Choosing N-representability conditions beyond P, Q and G: 6 electrons in 5 orbitals of MnCH₃

MnCH₃. Bond lengths in Å: Mn–C 2.05. We keep 6 electrons in 5 localized RHF/def2-SVP orbitals, and freeze the other 28. Filled in the mean field: 1 = d(Mn), 2 = σ(Mn–C), 3 = sd(Mn). Empty: 4 = σ*(Mn–C), 5 = outer d(Mn). Outer orbitals lie beyond the valence shells.

H = Σ h_pq E_pq + ½ Σ (pq|rs)(E_pq E_rs − δ_qr E_ps), where E_pq = a_p†a_q + b_p†b_q, and a and b annihilate up and down electrons. Our bounds are for this finite model, defined by these rounded integrals, with h_pq = h_qp, (pq|rs) = (qp|rs) = (rs|pq) and all others zero. Repulsion integrals under 3 were replaced by their mean field. All energies are in millihartree.
h11 = −3171, h22 = −2273, h33 = −2646, h44 = −2068, h55 = −1471, h12 = 3, h15 = −509, h23 = 326, h24 = −186, h25 = −12, h34 = 580, h35 = −9, h45 = −15
(11|11) = 829, (11|22) = 364, (11|33) = 609, (11|44) = 451, (11|55) = 588, (22|22) = 507, (22|33) = 329, (22|44) = 367, (22|55) = 316, (33|33) = 526, (33|44) = 394, (33|55) = 469, (44|44) = 369, (44|55) = 372, (55|55) = 490
(12|12) = 5, (13|13) = 23, (14|14) = 12, (15|15) = 126, (23|23) = 23, (24|24) = 95, (25|25) = 8, (34|34) = 77, (35|35) = 18, (45|45) = 16
(11|12) = −3, (11|15) = 209, (11|23) = −90, (11|24) = 92, (11|25) = 6, (11|34) = −179, (11|35) = 6, (11|45) = 9, (22|15) = 29, (22|23) = −39, (22|24) = −97, (22|34) = −52, (33|15) = 119, (33|23) = −69, (33|24) = 72, (33|34) = −136, (44|15) = 69, (44|23) = −47, (44|24) = −6, (44|34) = −83, (55|12) = −3, (55|13) = −5, (55|14) = −4, (55|15) = 94, (55|23) = −49, (55|24) = 61, (55|25) = 7, (55|34) = −97, (55|35) = 12, (55|45) = 15
(12|13) = −4, (12|14) = 6, (12|25) = −3, (12|35) = −5, (13|14) = −10, (13|15) = 3, (13|25) = −6, (13|45) = −11, (14|15) = 4, (14|35) = −9, (15|23) = −37, (15|24) = 30, (15|34) = −76, (15|35) = −4, (23|24) = −10, (23|34) = 39, (24|34) = −30, (25|35) = 4, (25|45) = 7, (35|45) = 7

How cheaply can we bound the energy E of the lowest singlet to within 0.2? The variational 2-RDM (two-electron reduced density matrix) lower bound, or bootstrap, is a semidefinite program. Its unknowns are the one- and two-body moments (expectation values), and it minimizes ⟨H⟩ under conditions that the true state meets. The moments that it finds, the minimizer, need not be those of any state. They can be taken real, and averaged over spin rotations. We start with the sum rules ⟨N⟩ = 6, ⟨E_pq N⟩ = 6⟨E_pq⟩ and ⟨S²⟩ = 0, and with ⟨O†O⟩ ≥ 0 for every O that removes two electrons (the P condition), adds two (Q) or moves one (G). At each step we try further conditions, going on to larger ones, up to a limit, if none gains much. We shortlist them by their results, and from that list keep the cheapest that meets the target, or else the cheapest that gains at least nine tenths as much as the best.

For orbital 1, say, α1 = a1†a1, β1 = b1†b1, α1′ = 1 − α1, n1 = E11, m1 = 2 − n1, S1 is its spin, and s1 and d1 project on single and double occupation. A configuration lists the number of electrons in each orbital. The upper bound comes from a trial state, here the lowest singlet eigenvector, at −9257.997. Its main configurations, with their weights rounded down, are 22200 93.9%, 22020 2.1%, 20220 1.3%, 22110 0.85%, 12111 0.61%, 21120 0.59%. Numbers are computed in floating point unless they are called proved. Proved bounds are rounded outwards. Unproved energies and gains can be off by 1 in their last digit, as we round them so that they add up. Working uses the printed numbers, an expectation value given without working uses the unrounded moments, and a 0 may be a small number rounded.

Step 1. P, Q and G give −9259.180, which leaves a gap of 1.183. We show a few of the moments, rounded, in units of 10⁻⁴. We mostly pick ones that differ a lot from the trial state's, or that a test below depends on.
moment | meaning | trial state | minimizer
d5 | outer d(Mn) doubly occupied | 25 | 34
m3 | holes in sd(Mn) | 653 | 692
n4 | electrons in σ*(Mn–C) | 999 | 1048
S1·S5 | spin correlation of d(Mn) and outer d(Mn) | −53 | −52
S3·S5 | spin correlation of sd(Mn) and outer d(Mn) | 9 | 14
E43² | a pair from sd(Mn) to σ*(Mn–C) | −2875 | −2959
E51² | a pair from d(Mn) to outer d(Mn) | −968 | −1078
Against the trial state, the minimizer changes the terms of H that move no electrons by +2.21. Among the others, it saves most on moving a pair from d(Mn) to outer d(Mn) (−1.39), then a pair from sd(Mn) to σ*(Mn–C) (−0.64), then an electron from sd(Mn) to σ*(Mn–C) (−0.45).

To find the numbered tests, we scan thousands of simple inequalities at the minimizer, and pick a few that it breaks, favouring short ones with a large estimated gain. For contrast, we sometimes add one that it meets.

(1) W = 5 S1·S5 − 3 S3·S5 vanishes unless outer d(Mn) has an unpaired electron. If only orbital 1 has one too, W ≥ −15/4, and if only 3 has, W ≥ −¾. If both have, W is ½ in the quartet and −4 or 3 in the doublets. So W ≥ −4 s5.
⟨4 s5 + 5 S1·S5 − 3 S3·S5⟩ = 4(66) + 5(−52) − 3(14) = −38, which is impossible. The trial state gives 3.2.

(2) The spin of d(Mn) can couple to outer d(Mn) only while that holds one electron, and S1·S5 is −¾ in a singlet and ¼ in a triplet. So S1·S5 ≥ −¾ s5.
⟨¾ s5 + S1·S5⟩ = ¾(66) + (−52) = −2.5, which is impossible. The trial state gives 2.4. Mixing in 2.5/4.9 ≈ 51% of the trial state would repair it, so alone it can close at most that much of the gap.

Erdahl's T1 condition is ⟨O†O + OO†⟩ ≥ 0 for any sum O of products of three annihilators. The three-body terms cancel. T2 is like T1, but for products of a creator followed by two annihilators. Braces limit O to some orbitals. Three sets in braces give the orbitals for each of O's three factors. Doublet or quartet limits O to that spin. We can ask that a few orbitals have a positive reduced density matrix, with only the electron numbers and spins that the other orbitals can complete. Its higher moments are new unknowns, shared with any other condition on those orbitals.
A condition's cost is its number of Lagrange multipliers: one for an equation or inequality, and r(r + 1)/2 for each spin block with r rows, which makes 1000 for P, Q and G. Its least eigenvalue is that of its matrix at the current minimizer, in the moments' units, with a row for each distinct product of operators. Its gain is the rise in the bound when we add it and solve again. A density matrix has a row for each allowed state. Higher moments are chosen to make the least eigenvalue as large as possible, even where kept conditions share them.
To search for good orbitals for a type of condition, we estimate the gains of many choices, solve with up to three of the most promising, and list the best. Other candidates may just take the orbitals of a numbered test. In all we solve with 15 conditions, and list 8.
condition | cost | least eigenvalue | gain
(1) alone | 1 | – | 0.139
(2) alone | 1 | – | 0.034
T1 on {1,3,5} | 37 | −3.6 | 0.157
quartet T2 on {1,3,5}†{1,5}{4,5} | 45 | −3.2 | 0.231
(1) for every choice of orbitals | 60 | – | 0.142
density matrix of {1,3,5} | 91 | −0.65 | 0.318
T1 on {5}{1,3,5}{1,2,3,4} | 151 | −6.5 | 0.351
T2 on {1,3,4,5}†{1}{3,5} | 172 | −3.7 | 0.228
We keep the density matrix of {1,3,5}, and the gap falls to 0.865.

Step 2. The unit is now 10⁻⁵.
moment | meaning | trial state | minimizer
d5 | outer d(Mn) doubly occupied | 255 | 300
m2n5 | holes in σ(Mn–C) times electrons in outer d(Mn) | 130 | 430
n4n5 | electrons in σ*(Mn–C) times electrons in outer d(Mn) | 843 | 1313
S4·S5 | spin correlation of σ*(Mn–C) and outer d(Mn) | −113 | −162
E51² | a pair from d(Mn) to outer d(Mn) | −9677 | −10427

(3) W = 8 S1·S5 + 3 S4·S5 vanishes unless outer d(Mn) has an unpaired electron. If only orbital 1 has one too, W ≥ −6, and if only 4 has, W ≥ −9/4. If both have, W is 11/4 in the quartet and −25/4 or ¾ in the doublets. So W ≥ −(25/4) s5.
⟨(25/4) s5 + 8 S1·S5 + 3 S4·S5⟩ = (25/4)(736) + 8(−532) + 3(−162) = −142, which is impossible. The trial state gives 35. So alone it can close at most 142/177 ≈ 80% of the gap.

(4) This tests the amplitude for moving two electrons from sd(Mn) and σ*(Mn–C) to d(Mn) and outer d(Mn) with the T2 operators u = b4†a1a5, v = b1†a1a3 and w = b2†a1a5, writing (u,v) for ⟨u†v + vu†⟩.
(u,u) = ⟨α1β4′α5 + α1′β4α5′⟩ = ⟨α5 + α1′β4 − α1′α5 − β4α5⟩ = 668 + 391 − 652 − 382 = 25
(v,v) = ⟨α1β1′α3 + α1′β1α3′⟩ = ⟨β1′ − α1′β1′ + α1′α3′ − β1′α3′⟩ = 682 − 313 + 185 − 257 = 297
(w,w) = ⟨α1β2′α5 + α1′β2α5′⟩ = ⟨α1′ − α1′β2′ − α1′α5 + β2′α5⟩ = 682 − 117 − 652 + 125 = 38
(u,v) = ⟨−a5†b1†b4a3⟩ = −122
(u,w) = ⟨b4†b2α1′ − b4†b2α5⟩ = −9 − (−35) = 26
(v,w) = ⟨−a5†b1†b2a3⟩ = 17
For O = 3u + v − w, (O,O) = 9(25) + 297 + 38 + 6(−122) − 6(26) − 2(17) = −362, which is impossible. The trial state gives 116. So alone it can close at most 362/478 ≈ 76% of the gap.

The stability condition is ⟨[O†, [H, O]]⟩ ≥ 0 for every combination O of the E_pq, which keeps N and S and so can't lower the energy.
We solve with 23 conditions, and list 12. From a long list like this one we also drop some at random, but never the best of all.
condition | cost | least eigenvalue | gain
(4) alone | 1 | – | 0.027
(3) alone | 1 | – | 0.019
density matrix of {1,2} | 15 | 20 | 0.000
T1 on {5}{1,5}{2,3,4,5} | 61 | −57 | 0.068
density matrix of {1,4,5} | 91 | −6.5 | 0.058
T2 on {1,2,4}†{1}{3,5} | 99 | −36 | 0.035
quartet T2 on {3,4}†{2,3,4}{1,3,4,5} | 171 | −113 | 0.136
density matrices of {1,4,5} and {2,3,4} | 182 | −6.5 | 0.107
density matrices of {1,3,4}, {1,4,5} and {2,3,4} | 273 | −6.5 | 0.122
stability condition | 325 | – | 0.000
T2 on {2,3,4}†{1,5}{3,4} | 378 | −115 | 0.134
T1 on {1,5}{1,2,4}{2,3,4,5} | 480 | −132 | 0.189
We keep T1 on {1,5}{1,2,4}{2,3,4,5}, and the gap falls to 0.676.

Step 3. The unit is now 10⁻⁴.
moment | meaning | trial state | minimizer
m3 | holes in sd(Mn) | 653 | 677
n4 | electrons in σ*(Mn–C) | 999 | 1026
n4n5 | electrons in σ*(Mn–C) times electrons in outer d(Mn) | 84 | 110
E43² | a pair from sd(Mn) to σ*(Mn–C) | −2875 | −2936
E51² | a pair from d(Mn) to outer d(Mn) | −968 | −1030

We solve with 12 conditions, and list 7.
condition | cost | least eigenvalue | gain
T2 on {1,5}†{4}{1,5} | 46 | −0.22 | 0.005
quartet T2 on {1,2,3,4,5}†{1,5}{4,5} | 120 | −1.9 | 0.035
T1 on {5}{1,2,5}{1,3,4} | 120 | −0.26 | 0.003
quartet T2 on {3,4}†{2,3,4}{1,3,4,5} | 171 | −5.3 | 0.047
T1 on {1,3,4,5} | 220 | −0.38 | 0.006
stability condition | 325 | – | 0.000
density matrix of {1,3,4,5} | 475 | −0.76 | 0.273
We keep the density matrix of {1,3,4,5}, and the gap falls to 0.403.

Step 4. The unit is now 10⁻⁵.
moment | meaning | trial state | minimizer
m1 | holes in d(Mn) | 1268 | 1337
m3 | holes in sd(Mn) | 6530 | 6650
n4 | electrons in σ*(Mn–C) | 9993 | 10160
E51² | a pair from d(Mn) to outer d(Mn) | −9677 | −9964
E51E43 | electrons from d(Mn) to outer d(Mn) and from sd(Mn) to σ*(Mn–C) | 14934 | 15193
Against the trial state, the minimizer changes the terms of H that move no electrons by +1.01. Among the others, it saves most on moving two electrons from d(Mn) and sd(Mn) to σ*(Mn–C) and outer d(Mn) (−0.38), then a pair from d(Mn) to outer d(Mn) (−0.36), then two electrons from d(Mn) and σ(Mn–C) to σ*(Mn–C) and outer d(Mn) (−0.22).

(5) X = α1′ + α3′ − α5 takes integer values, so X(X − 1) ≥ 0.
⟨½X(X − 1)⟩ = ⟨α5 + α1′α3′ − α1′α5 − α3′α5⟩ = 0.4, so it holds. The trial state gives 1.13.

We solve with 10 conditions, and list 6.
condition | cost | least eigenvalue | gain
(5) alone | 1 | – | 0.000
T1 on {1,2,3,4} | 220 | 3.4 | 0.000
density matrices of {1,2,3}, {1,2,4} and {2,3,4} | 273 | −0.29 | 0.026
T2 on {2,3,4}†{2,3}{2,4} | 276 | −2.3 | 0.005
density matrix of {1,2,4,5} | 475 | −3.2 | 0.181
T1 on {1,5}{1,3,4,5}{2,3,4,5} | 510 | −11 | 0.031
We keep the density matrix of {1,2,4,5}, and the gap falls to 0.222.

Step 5.
moment | meaning | trial state | minimizer
m1 | holes in d(Mn) | 1268 | 1311
n5 | electrons in outer d(Mn) | 1244 | 1288
m1n5 | holes in d(Mn) times electrons in outer d(Mn) | 1719 | 1791
E51² | a pair from d(Mn) to outer d(Mn) | −9677 | −9912
E51E43 | electrons from d(Mn) to outer d(Mn) and from sd(Mn) to σ*(Mn–C) | 14934 | 15159

We solve with 6 conditions, and list 3.
condition | cost | least eigenvalue | gain
quartet T2 on {1,2,3,4,5}†{2,4}{3,4} | 120 | −1.2 | 0.001
T1 on {1,2,4,5} | 220 | 0.55 | 0.000
density matrix of {1,2,3,4} | 475 | −0.45 | 0.060
We keep the density matrix of {1,2,3,4}, and the gap falls to 0.162.

T2′ extends T2 by letting each of its two squares add its own single annihilators, on any of the same orbitals, to O.
These five additions cost 1996, and meet the target. Leaving out each addition in turn would lose 0.000, 0.022, 0.230, 0.158 and 0.060. So T1 on {1,5}{1,2,4}{2,3,4,5}, the costliest that the target can spare, could now be dropped, which would save 480 and leave a gap of 0.184. For comparison, P, Q and G would leave 0.590 with all of T1 at a cost of 875, or 0.032 with all of T2′ at a cost of 10455.

For the conditions that we kept, the Lagrange multipliers write H as a constant plus terms with nonnegative expectation values (a sum-of-squares certificate, too long to print). Rounding them and the trial state, checking in exact arithmetic and rounding the result outwards proves −9258.160 ≤ E ≤ −9257.997.
Evaluating the certificate in the trial state shows where the remaining gap is, rounded so as to add up: 0.003 in Q, 0.113 in G, 0.039 in T1 on {1,5}{1,2,4}{2,3,4,5}, 0.003 in the density matrix of {1,3,4,5}, 0.002 in the density matrix of {1,2,4,5} and 0.002 in the density matrix of {1,2,3,4}. The other conditions have under 0.001 each.